Bounds on ground-state correlations in the spinless t–V model on a chain with triangles, four-rings and four sites per cell at n = 1/4

Spinless fermions move on an infinite one-dimensional lattice with sites A, B, C and D in each cell. Each cell's bonds, with the far end's cell offset in brackets, are of five types:
  α: A–B, A–D, B–C, C–D
  β: A–C
  γ: B–D
  δ: A–C(1)
  ζ: B–B(1), D–D(1)
Coordination numbers are 4 for A and C, and 5 for B and D.

  H = Σ_bonds [−t T_ij + V n_i n_j],

with T_ij = c†_i c_j + h.c. and n_i = c†_i c_i. Here t = 1 and V = 0.5. There are n = 1/4 fermions per site, or 1 per cell, and e is the ground-state energy per site. What can be proved about ⟨n(B0) n(B1)⟩ and ⟨T(B0,B1)⟩ and about other local means, in any ground state averaged over the translations and point symmetries of H? Sites are named by position, so B1 is site B of cell 1.

Bounds and proved ranges are rounded outwards (lower ends down, upper ends up). Percentages and ratios come from the printed numbers.

The state's expectation values (moments) have the given density, and obey four more kinds of constraint. Minimizing and maximizing a mean over all symmetric moments that do so is a semidefinite program, whose dual certifies the range.

Positivity: ⟨O†O⟩ ≥ 0 for every O on one bond, and for all linear combinations of the following. Operators are taken from windows: those of radius 0 to 3, counted in bonds, around the sites B0 B1 hold 2, 10, 18 and 26 sites. The largest supplies c_i. That of radius 1 supplies n_i; c†_i c_j; c_i c_j; ñ_i c_j. Here a pair i, j is a bond; ñ_i = n_i − ½. Adjoints are included. Positivity is also imposed for all O on the sites A0 B0 C0 D0 B1 C1. These involve 673 moments and give e ≥ −0.752191.

Energy: a ground state lies below every trial state. Uncorrelated sites, filled at random, have energy 9/128. A Hartree–Fock state with about equal densities on equivalent sites gives e ≤ −0.750221. Matrix-product states of bond dimension 16 and 40 give e ≤ −0.751170 and −0.751175. So the moments' energy is held below −0.751175.

Stationarity: ⟨[H, O]⟩ = 0 for every number-conserving O. A search among O of low degree gave 14 independent equations with no new moments, raising the bound to −0.752159. An example follows.
O = c†_i c_j − h.c., with i = B1, j = A1, gives after merging equivalent terms
  −2⟨n(A1)⟩ + 2⟨n(B1)⟩ − ⟨T(A1,C1)⟩ + ⟨T(B1,D1)⟩ − ⟨T(B0,A1)⟩ + 0.5⟨n(B2) T(A1,B1)⟩ − 0.5⟨n(C2) T(A1,B1)⟩ + 0.5⟨n(B0) T(A1,B1)⟩ = 0.
From the best trial state's unrounded means these terms are about −0.53, 0.47, −0.50, 0.47, 0.05, 0.05, −0.06 and 0.05, which cancel to two decimals. Without stationarity, the moments found at the lowest and highest ⟨n(B0) n(B1)⟩ make it −0.09 and 0.09.

Stability: the state is a ground state of H − μN for some chemical potential μ, so ⟨O†[H − μN, O]⟩ ≥ 0. This is imposed for linear combinations of one-site operators from the window of radius 1. Since μ is unknown, they have to conserve N. For Hermitian O it is the sum rule ⟨[O, [H, O]]⟩ ≥ 0:
  O = n(B0) gives 2⟨T(A0,B0)⟩ + ⟨T(B0,D0)⟩ + 2⟨T(B0,B1)⟩ ≥ 0.

The table has the proved ranges as constraints are added, and then as some are weakened again.
constraints | ⟨n(B0) n(B1)⟩ | ⟨T(B0,B1)⟩ | seconds
single bonds and energy | 0.0000 to 0.3114 | −0.2785 to 1.0000 | <0.1
positivity and energy | 0.0367 to 0.0557 | 0.0401 to 0.0855 | 2
+ stationarity | 0.0392 to 0.0525 | 0.0570 to 0.0747 | 2
+ stability | 0.0392 to 0.0525 | 0.0570 to 0.0747 | 2
no energy ceiling | 0.0000 to 0.3433 | −0.0951 to 0.5817 | 2
no energy ceiling and no stability | 0.0000 to 0.3763 | −0.5780 to 0.5817 | 2
For ⟨n(B0) n(B1)⟩, stationarity narrows the range by 30%. With no ceiling it is 26 times as wide, and there stability cuts 8.8% of the range. For ⟨T(B0,B1)⟩, stationarity narrows the range by 61%. With no ceiling it is 38 times as wide, and there stability cuts 42% of the range.

With all constraints, the proved ranges are these, beside uncertified values.
mean | bonds apart | proved range | best trial state | mean field
⟨n(A0)⟩ | 0 | 0.2638 to 0.2693 | 0.2670 | 0.2674
⟨n(B0)⟩ | 0 | 0.2307 to 0.2362 | 0.2330 | 0.2326
⟨T(B0,B1)⟩ | 1 | 0.0570 to 0.0747 | 0.0593 | 0.0593
⟨T(A0,C1)⟩ | 1 | 0.076 to 0.103 | 0.084 | 0.084
⟨T(A0,B0)⟩ | 1 | 0.4757 to 0.4843 | 0.4830 | 0.4836
⟨T(A0,C0)⟩ | 1 | 0.484 to 0.501 | 0.497 | 0.498
⟨T(B0,D0)⟩ | 1 | 0.449 to 0.467 | 0.465 | 0.465
⟨T(A0,B1)⟩ | 2 | 0.060 to 0.073 | 0.064 | 0.064
⟨T(B0,B2)⟩ | 2 | 0.001 to 0.020 | 0.009 | 0.009
⟨n(B0) n(B1)⟩ | 1 | 0.0392 to 0.0525 | 0.0489 | 0.0532
⟨n(A0) n(C0)⟩ | 1 | 0.0066 to 0.0132 | 0.0093 | 0.0094
⟨n(A0) n(B0)⟩ | 1 | 0.0031 to 0.0050 | 0.0037 | 0.0037
⟨n(A0) n(C1)⟩ | 1 | 0.052 to 0.070 | 0.064 | 0.070
⟨n(B0) n(D0)⟩ | 1 | 0.0000 to 0.0032 | 0.000006 | 0.0000
⟨n(B0) n(D1)⟩ | 2 | 0.045 to 0.071 | 0.055 | 0.053
⟨n(A0) n(A1)⟩ | 2 | 0.058 to 0.087 | 0.071 | 0.071

The ranges prove, for instance, ⟨n(A0)⟩ > ⟨n(B0)⟩, ⟨T(A0,C1)⟩ > ⟨T(B0,B1)⟩, ⟨T(A0,B0)⟩ > ⟨T(B0,B1)⟩ and ⟨T(A0,B0)⟩ > ⟨T(A0,C1)⟩. They exclude the mean-field value of ⟨n(B0) n(B1)⟩. The energy itself is known to 0.12% of the 0.821488 gained over the uncorrelated sites: −0.752159 ≤ e ≤ −0.751175.